Stark shift of bromine nitrate at 40 kV/cm

Treat bromine nitrate (SMILES O=[N+]([O-])OBr), with the dihedral Br–O–N–O near 0°, as a rigid rotor with principal axes a, b and c, ignoring nuclear spin and any torsion or inversion (whose tunnelling can average away a component of a real dipole). Its calculated dipole (B3LYP/def2-SVPD) is 1.78 D along the a axis and 0.32 D along the b axis. With no angular momentum about the field, a state is a function of the field's direction n = (x, y, z) in the frame (a, b, c). In GHz, with its rounded rotational constants, a coupling of 0.5034 per D·kV/cm and L = −i n×∇ on the unit sphere,

H = 12.3 L_x² + 1.72 L_y² + 1.51 L_z² − 35.8x − 6.4y.

Bound its lowest eigenvalue E, and how well 40 kV/cm orients the dipole. All claims are about this model, not about experiment.

Bounds, including derived ones and any figure marked "at least", are rounded outwards (lower ones down, upper ones up), and the field term's minimum is rounded down. Gaps and percentages come from the printed bounds.

The field term alone gives E ≥ −36.3676. To use the kinetic energy, take Barta's bound E ≥ min Hψ/ψ with ψ = exp(k·n). The linear part of this local energy is (3.23k_x − 35.8)x + (13.81k_y − 6.4)y, when k_z = 0, and the rest is −12.3(n×k)_x² − 1.72(n×k)_y² − 1.51(n×k)_z². Cancelling the linear part, with k ≈ (11.1, 0.463, 0), proves E ≥ −214, worse than before. The better choice k = (2.9, 0.27, 0) has

Hψ/ψ ≈ −26.433x − 2.6713y − 0.1101x² + 2.3647xy − 12.6991y² − 15.3619z².

Add 15.362(x² + y² + z² − 1), which is zero, and complete the squares:

15.25(x + 0.07752y − 0.8665)² + 2.571(y − 0.121)² + 0.00013z² − 26.8524.

Done in exact fractions, this gives E ≥ −26.853.

From above, k = (3.3, 0.3, 0) has |⟨n⟩| = coth 2|k| − 1/(2|k|) = 0.8491106, with |k| = 3.313608, and energy (0.8491106/3.313608)(1.615·3.3² + 6.905·0.3² − 35.8·3.3 − 6.4·0.3). Hence E ≤ −26.099.

For a convergent ladder, keep the spherical harmonics up to J, and within the rest replace the field term by its minimum, about −36.3676. That lowers H and leaves only shell J + 1 coupled; higher shells lie above 1.51(J + 2)(J + 3) − 36.3676. At J = 0 the coupled levels solve E = −35.8²/[3(−33.14 − E)] − 6.4²/[3(−22.56 − E)], the rest of shell 1 lies at −22.35, and the bound is the least of all these.

J | lower | Ritz (upper) | gap/|E| | time
0 | −44 | 0 | 168% | 4 ms
1 | −39 | −19 | 77% | 4 ms
2 | −31.1 | −24.6 | 25% | 5 ms
3 | −26.60 | −25.88 | 2.8% | 5 ms
4 | −26.140 | −26.098 | 0.16% | 6 ms
5 | −26.1200 | −26.1182 | 0.0069% | 8 ms
6 | −26.119356 | −26.119308 | 0.00018% | 9 ms
7 | −26.119342 | −26.119340 | 7.7×10⁻⁶% | 10 ms

So the exponentials miss E by 2.8% from below and 0.078% from above, and the ladder passes them at J = 3 and J = 5. Second-order perturbation theory, −(35.8²/3.23 + 6.4²/13.81)/3 = −133, is too low by at least 100. Harmonic libration about the field, with quanta 10.48 and 12.20, gives half their sum less 36.3676, or −25.03, too high by at least 1.0. Taken alone, the dipole along a gives [−25.873, −25.872] and the dipole along b gives [−0.95221, −0.95220]; their sum is too low by at least 0.70.

E is concave in the field, and its slope against the relative field is −√(35.8² + 6.4²)⟨cos⟩, for the angle between dipole and field. At 39.6 and 40.4 kV/cm it is at least −25.81205 and −26.42693, against at most −26.11934 midway. So (−25.81205 + 26.11934)/0.01 ≤ √(35.8² + 6.4²)⟨cos⟩ ≤ (−26.11934 + 26.42693)/0.01, and for bromine nitrate ⟨cos⟩ lies in [0.84495, 0.84579]. The last Ritz state has ⟨n⟩ = (0.845, 0.077, 0), uncertified, for a dipole along (0.984, 0.176, 0). The next eigenvalue of this H, 3.23 above E without a field, lies in [−7.832317, −7.832234] by the last row's matrices, which is 18.2870 to 18.2872 above it.

Gaps and ratios use the printed bounds unless stated. Intermediate decimals and uncertified values are each rounded from full precision. The comparisons with E use the table's best bounds, which are tighter than the worked exponentials'.